BeB⁸⁺ at a bond length of 1, lowest δ state: bounding the electron's mean position along the axis from both sides by a moment bootstrap

An electron moves around two fixed nuclei on the z axis: A, of charge 5, at z = −0.5, and B, of charge 4, at z = 0.5. The boron nucleus is A, not B. The electron's distances are a from A and b from B. E is the lowest level with angular momentum 2 about the z axis. In atomic units, without the constant Coulomb energy between A and B,
  H = −∇²/2 + V, with V = −5/a − 4/b.
Take it as known from a trial state that E ≤ −3.85088. The trial state's other means are not bounds, however. The task is to bound the electron's mean position along the axis in the exact state, without a basis set.

The configurations are |a − b| ≤ 1 ≤ a + b. Let c = (a² + b² − 1)/(2ab), the cosine of the angle between the directions to A and B. The lowest state is unique and has no nodes beyond those that its symmetry forces, so it is χ times a function of a and b, where χ = (x + iy)². As ∇²χ = 0, ∇²(χf) = χΔf, where Δf = ∇²f + 2∇χ·∇f/χ. Then
  |∇a|² = 1, |∇b|² = 1, ∇a·∇b = c, Δa = 6/a, Δb = 6/b.
The quantity to bound is the mean of O = a²/2 − b²/2. In the trial state, which comes from a large variational calculation, this mean is about −0.0774 (computed).

Let ψ be the lowest state, ⟨X⟩ the mean of X with weight |ψ|², and g = ∇ ln(ψ/χ). For any function f, ⟨f(H − E)⟩ = 0, which after integrating by parts reads
  ⟨f|g|²/2 + f(V − E) − Δf/4⟩ = 0.
For any vector field Y, integrating by parts gives
  ⟨Y·g + div Y/2⟩ = 0,
where div includes the weight |χ|², so that div(h∇v) = ∇h·∇v + hΔv. Here Y and ∇f must stay bounded near the charges, have no jumps, and grow at most like a power, so that no boundary term is left. The bootstrap keeps a few of these identities, forgets that they come from a wave function, and allows any probability distribution of the configuration and of g that satisfies them. The bound is the most extreme mean of any allowed distribution. An identity that this distribution already satisfies can't improve it alone. One that it violates may not either, if other distributions tie with it. To prove a bound, add the identities with multipliers, so that f and Y become sums. Completing the square in g gives
  ⟨f(V − E) − Δf/4 + div Y/2 − |Y|²/(2f)⟩ ≤ 0, provided that f ≥ 0.
As f ≥ 0, this stays true with E raised to −3.85088. Call the function in these brackets U. Then if O + U ≥ C everywhere, ⟨O⟩ ≥ C, and if O − U ≤ C everywhere, ⟨O⟩ ≤ C. “Proved” means that this was verified rigorously for all configurations by Bernstein subdivision. Proved bounds are rounded outwards. Limits are for ε → 0⁺, and a vanishing probability can still add to a mean that is large there. The distributions are rounded, so they meet even the kept identities only to within about 3% of their terms.

Each round scans a list of 26 simple identities for single additions, taking each f with its matching Y. It also looks for groups, by adding all the identities up to some degree and, if they gain, dropping the least useful in turn. It sets aside additions that gain too little, are numerically doubtful, or would bring more than 6 new identities or 14 in all. Of the rest it keeps the one with the largest estimate of ln(old gap/new gap)/(n + 1), even if another has a better bound. Here n is the number of identities added, and the gap is to the trial state's mean of O. Any other additions shown are picked afterwards, and only if their bounds are worse and don't nearly tie. The tests on the distributions also come afterwards, and play no part in the choice.

First the lower bound. Start with (1), (2) and (3):
  (1) f = 1: ⟨|g|²⟩/2 − 5⟨1/a⟩ − 4⟨1/b⟩ − E = 0.
  (2) Y = ∇a: ⟨∇a·g⟩ + 3⟨1/a⟩ = 0.
  (3) Y = ∇b: ⟨∇b·g⟩ + 3⟨1/b⟩ = 0.
No bound is found with these alone, so the search first adds (4) and (5):
  (4) f = b: ⟨b|g|²⟩/2 − 3⟨1/b⟩/2 − 4 − 5⟨b/a⟩ − E⟨b⟩ = 0.
  (5) Y = b∇a: ⟨b∇a·g⟩ + 3⟨b/a⟩ + ⟨c⟩/2 = 0.
With f = 0.56 + 1.27b and Y = (0.05 + 3b)∇a + 2.3∇b, ⟨O⟩ ≥ −0.45 is proved.
The allowed distribution with the smallest ⟨O⟩ is about this one (computed), which no wave function has:
  probability 0.75 at a = 1.21, b = 1.08 (on the side of B), with g = −1.7∇a − 1.19∇b
  probability 0.25 at a = 1.7, b = 2.7 (on the axis, on the side of A), with g = −2.04∇a − 0.58∇b
  probability 0.063ε at a = ε, b = 1 + ε (at A), with g = −1.67∇a − 1.26∇b

Round 1. Some of the candidate identities, tested on this distribution with E = −3.85088:
  (6) Y = a∇a: ⟨a∇a·g⟩ + 7/2 = 0.
    Here the left side is −3.33 + 3.50 ≈ 0.17.
  (7) Y = a∇b: ⟨a∇b·g⟩ + 3⟨a/b⟩ + ⟨c⟩/2 = 0.
    Here the left side is −3.16 + 2.99 + 0.36 ≈ 0.19.
  (8) f = b³: ⟨b³|g|²⟩/2 − 6⟨b⟩ − 5⟨b³/a⟩ − 4⟨b²⟩ − E⟨b³⟩ = 0.
    Here the left side is 20.1 − 8.9 − 18.7 − 10.8 + 22.6 ≈ 4.3.
  (9) Y = b³∇a: ⟨b³∇a·g⟩ + 3⟨b³/a⟩ + 3⟨b²c⟩/2 = 0.
    Here the left side is −15.2 + 11.2 + 3.6 ≈ −0.4.
  (10) Y = b³∇b: ⟨b³∇b·g⟩ + 9⟨b²⟩/2 = 0.
    Here the left side is −15.0 + 12.1 ≈ −2.9.
  (11) f = a: ⟨a|g|²⟩/2 − 3⟨1/a⟩/2 − 5 − 4⟨a/b⟩ − E⟨a⟩ = 0.
    Here the left side is 4.56 − 1.24 − 5.00 − 3.99 + 5.13 ≈ −0.54.
Adding identities to those kept so far would give (computed):
  (6): ⟨O⟩ ≥ −0.42
  (7): ⟨O⟩ ≥ −0.37
  (8), (9) and (10): ⟨O⟩ ≥ −0.29
  (6), (7) and (11): ⟨O⟩ ≥ −0.35
Keep (8), (9) and (10). Leaving one of them out would give, for example (computed):
  (8) and (10) alone: ⟨O⟩ ≥ −0.36
With f = 1.079 + 0.72b + 0.04b³ and Y = (0.92 + 2b + 0.15b³)∇a + (2.1 − 0.04b³)∇b, ⟨O⟩ ≥ −0.31 is proved.
The allowed distribution with the smallest ⟨O⟩ is about this one (computed), which no wave function has:
  probability 0.619 at a = 1.16, b = 1.18 (on the side of A), with g = −1.77∇a − 1.02∇b
  probability 0.33 at a = 1.7, b = 2.2 (on the side of A), with g = −2.24∇a − 0.54∇b
  probability 0.045 at a = 1.55, b = 0.55 (on the axis, on the side of B), with g = −1.38∇a − 1.41∇b
  probability 0.006 at a = 0.075, b = 0.925 (between A and B, on the side of A), with g = −1.63∇a − 1.16∇b

Round 2. Some of the candidate identities, tested on this distribution with E = −3.85088:
  (11) as above.
    Here the left side is 4.69 − 1.26 − 5.00 − 3.96 + 5.20 ≈ −0.33.
  (6) as above.
    Here the left side is −3.46 + 3.50 ≈ 0.04.
  (7) as above.
    Here the left side is −3.17 + 2.97 + 0.36 ≈ 0.16.
  (12) Y = b∇b: ⟨b∇b·g⟩ + 7/2 = 0.
    Here the left side is −3.49 + 3.50 ≈ 0.01.
  (13) Y = a²∇a: ⟨a²∇a·g⟩ + 4⟨a⟩ = 0.
    Here the left side is −4.91 + 5.40 ≈ 0.49.
Adding identities to those kept so far would give (computed):
  (6) and (11): ⟨O⟩ ≥ −0.149
  (7): ⟨O⟩ ≥ −0.213
  (12): ⟨O⟩ ≥ −0.289
  (13): ⟨O⟩ ≥ −0.251
Keep (6) and (11). Leaving one of them out would give, for example (computed):
  (11) alone: ⟨O⟩ ≥ −0.247
  (6) alone: no gain (meaning under about 1% of what is left to gain)
With f = 2.349 − 0.92a + 0.8b + 0.07b³ and Y = (3.38 − 1.4a + 1.5b + 0.15b³)∇a + (2.37 + 0.04b³)∇b, ⟨O⟩ ≥ −0.151 is proved.
The allowed distribution with the smallest ⟨O⟩ is about this one (computed), which no wave function has:
  probability 0.538 at a = 1.16, b = 1.07 (on the side of B), with g = −1.59∇a − 1.09∇b
  probability 0.39 at a = 1.93, b = 2.13 (on the side of A), with g = −1.8∇a − 0.933∇b
  probability 0.06 at a = 0.48, b = 1.48 (on the axis, on the side of A), with g = −1.63∇a − 0.753∇b
  probability 0.008 at a = 0.9, b = 0.4 (on the side of B), with g = −1.48∇a − 1.29∇b
  probability 0.004 at a = 2.7, b = 1.7 (on the axis, on the side of B), with g = −1.84∇a − 1.64∇b

Round 3. Some of the candidate identities, tested on this distribution with E = −3.85088:
  (12) as above.
    Here the left side is −3.51 + 3.50 ≈ −0.01.
  (7) as above.
    Here the left side is −3.29 + 2.94 + 0.37 ≈ 0.02.
  (14) f = ab: ⟨ab|g|²⟩/2 − 3⟨a/b⟩/2 − 3⟨b/a⟩/2 − 4⟨a⟩ − 5⟨b⟩ − ⟨c⟩/2 − E⟨ab⟩ = 0.
    Here the left side is 7.85 − 1.47 − 1.68 − 5.69 − 7.53 − 0.37 + 8.99 ≈ 0.10.
  (15) Y = ab∇a: ⟨ab∇a·g⟩ + 7⟨b⟩/2 + ⟨ac⟩/2 = 0.
    Here the left side is −5.88 + 5.27 + 0.54 ≈ −0.07.
  (16) Y = ab∇b: ⟨ab∇b·g⟩ + 7⟨a⟩/2 + ⟨bc⟩/2 = 0.
    Here the left side is −5.58 + 4.98 + 0.59 ≈ −0.01.
Adding identities to those kept so far would give (computed):
  (12): ⟨O⟩ ≥ −0.1473
  (7): ⟨O⟩ ≥ −0.1415
  (16): no gain
  (14), (15) and (16): ⟨O⟩ ≥ −0.1275
Keep (14), (15) and (16). Leaving one of them out would give, for example (computed):
  (14) and (15) alone: ⟨O⟩ ≥ −0.1284
  (14) and (16) alone: ⟨O⟩ ≥ −0.1409
With f = 3.201 − 0.84a + 1.423b − 0.32ab + 0.109b³ and Y = (4.22 − 0.9a + 2.95b − ab + 0.22b³)∇a + (3.75 + 0.1ab + 0.08b³)∇b, ⟨O⟩ ≥ −0.129 is proved.
The allowed distribution with the smallest ⟨O⟩ is left out, because once rounded it would make an addition that gains look useless.

Round 4. Adding identities to those kept so far would give (computed):
  (12): no gain
  (13): ⟨O⟩ ≥ −0.116
  (7): ⟨O⟩ ≥ −0.121
Keep (13). With f = 4.729 − 0.85a + 1.63b − 0.5ab + 0.127b³ and Y = (5.81 − 1.4a + 4.15b + 0.17a² − 1.4ab + 0.25b³)∇a + (5.9 − 0.2ab + 0.1b³)∇b, ⟨O⟩ ≥ −0.118 is proved.

Now the upper bound. Start with (1), (2) and (3).
No bound is found with these alone, so the search first adds (7) and (11).
With f = 0.71 + 1.06a and Y = 2.8∇a + (2.4a − 0.03)∇b, ⟨O⟩ ≤ 0.34 is proved.
The allowed distribution with the largest ⟨O⟩ is about this one (computed), which no wave function has:
  probability 0.78 at a = 1.06, b = 1.26 (on the side of A), with g = −1.53∇a − 1.37∇b
  probability 0.22 at a = 2.8, b = 1.8 (on the axis, on the side of B), with g = −0.761∇a − 1.82∇b
  probability 0.058ε at a = 1 + ε, b = ε (at B), with g = −1.58∇a − 1.34∇b

Round 1. Some of the candidate identities, tested on this distribution with E = −3.85088:
  (17) f = a²: ⟨a²|g|²⟩/2 − 7/2 − 4⟨a²/b⟩ − 5⟨a⟩ − E⟨a²⟩ = 0.
    Here the left side is 8.8 − 3.5 − 6.8 − 7.2 + 10.0 ≈ 1.3.
  (13) as above.
    Here the left side is −6.56 + 5.77 ≈ −0.79.
  (5) as above.
    Here the left side is −3.39 + 3.21 + 0.36 ≈ 0.18.
  (12) as above.
    Here the left side is −3.33 + 3.50 ≈ 0.17.
  (18) Y = a²∇b: ⟨a²∇b·g⟩ + 3⟨a²/b⟩ + ⟨ac⟩ = 0.
    Here the left side is −6.51 + 5.14 + 1.15 ≈ −0.22.
  (4) as above.
    Here the left side is 4.71 − 1.20 − 4.00 − 5.34 + 5.31 ≈ −0.52.
Adding identities to those kept so far would give (computed):
  (5): ⟨O⟩ ≤ 0.23
  (12): ⟨O⟩ ≤ 0.30
  (13), (17) and (18): ⟨O⟩ ≤ 0.15
  (4), (5) and (12): ⟨O⟩ ≤ 0.23
Keep (13), (17) and (18). Leaving one of them out would give, for example (computed):
  (13) and (17) alone: ⟨O⟩ ≤ 0.20
With f = 1.39 + 0.12a + 0.27a² and Y = (2.54 − 0.02a²)∇a + (0.9 + 0.9a + 0.6a²)∇b, ⟨O⟩ ≤ 0.17 is proved.
The allowed distribution with the largest ⟨O⟩ is about this one (computed), which no wave function has:
  probability 0.603 at a = 1.13, b = 1.28 (on the side of A), with g = −1.34∇a − 1.43∇b
  probability 0.34 at a = 2.13, b = 1.66 (on the side of B), with g = −0.853∇a − 1.93∇b
  probability 0.041 at a = 0.5, b = 1.5 (on the axis, on the side of A), with g = −1.67∇a − 0.988∇b
  probability 0.016 at a = 0.85, b = 0.15 (between A and B, on the side of B), with g = −1.5∇a − 1.24∇b

Round 2. Some of the candidate identities, tested on this distribution with E = −3.85088:
  (12) as above.
    Here the left side is −3.47 + 3.50 ≈ 0.03.
  (16) as above.
    Here the left side is −5.33 + 5.04 + 0.54 ≈ 0.25.
  (5) as above.
    Here the left side is −3.38 + 3.22 + 0.36 ≈ 0.20.
  (6) as above.
    Here the left side is −3.48 + 3.50 ≈ 0.02.
Adding identities to those kept so far would give (computed):
  (12): no gain
  (16): ⟨O⟩ ≤ 0.118
  (5) and (12): ⟨O⟩ ≤ −0.005
  (5): ⟨O⟩ ≤ 0.047
  (6): ⟨O⟩ ≤ 0.147
Keep (5) and (12). With f = 4.739 + 0.8a + 0.04a² and Y = (6.47 + 1.9b − 0.36a²)∇a + (5.3 + 2.1a − 0.8b + 0.26a²)∇b, ⟨O⟩ ≤ −0.002 is proved.
The allowed distribution with the largest ⟨O⟩ is about this one (computed), which no wave function has:
  probability 0.367 at a = 2.06, b = 1.9 (on the side of B), with g = −1.3∇a − 1.4∇b
  probability 0.29 at a = 0.83, b = 1.2 (on the side of A), with g = −1.57∇a − 1.15∇b
  probability 0.25 at a = 1.28, b = 0.85 (on the side of B), with g = −1.29∇a − 1.33∇b
  probability 0.093 at a = 1.5, b = 2.2 (on the side of A), with g = −1.63∇a − 1.21∇b

Round 3. Some of the candidate identities, tested on this distribution with E = −3.85088:
  (19) f = b²: ⟨b²|g|²⟩/2 − 7/2 − 5⟨b²/a⟩ − 4⟨b⟩ − E⟨b²⟩ = 0.
    Here the left side is 8.00 − 3.50 − 7.94 − 5.85 + 9.14 ≈ −0.15.
  (20) Y = b²∇a: ⟨b²∇a·g⟩ + 3⟨b²/a⟩ + ⟨bc⟩ = 0.
    Here the left side is −5.89 + 4.76 + 1.13 ≈ 0.00.
  (16) as above.
    Here the left side is −5.65 + 5.10 + 0.56 ≈ 0.01.
  (21) Y = b²∇b: ⟨b²∇b·g⟩ + 4⟨b⟩ = 0.
    Here the left side is −5.82 + 5.85 ≈ 0.03.
Adding identities to those kept so far would give (computed):
  (16): no gain
  (19), (20) and (21): ⟨O⟩ ≤ −0.033
Keep (19), (20) and (21). Leaving one of them out would give, for example (computed):
  (19) and (20) alone: ⟨O⟩ ≤ −0.030
  (19) and (21) alone: ⟨O⟩ ≤ −0.009
With f = 3.429 + 0.214a + 0.372a² − 0.33b² and Y = (4.487 + 1.6b + 0.1a² − 0.8b²)∇a + (3.86 + a − 1.2b + 0.73a² − 0.1b²)∇b, ⟨O⟩ ≤ −0.031 is proved.
One more round was tried, but did not end in a better proved bound.

Together, −0.118 ≤ ⟨O⟩ ≤ −0.031.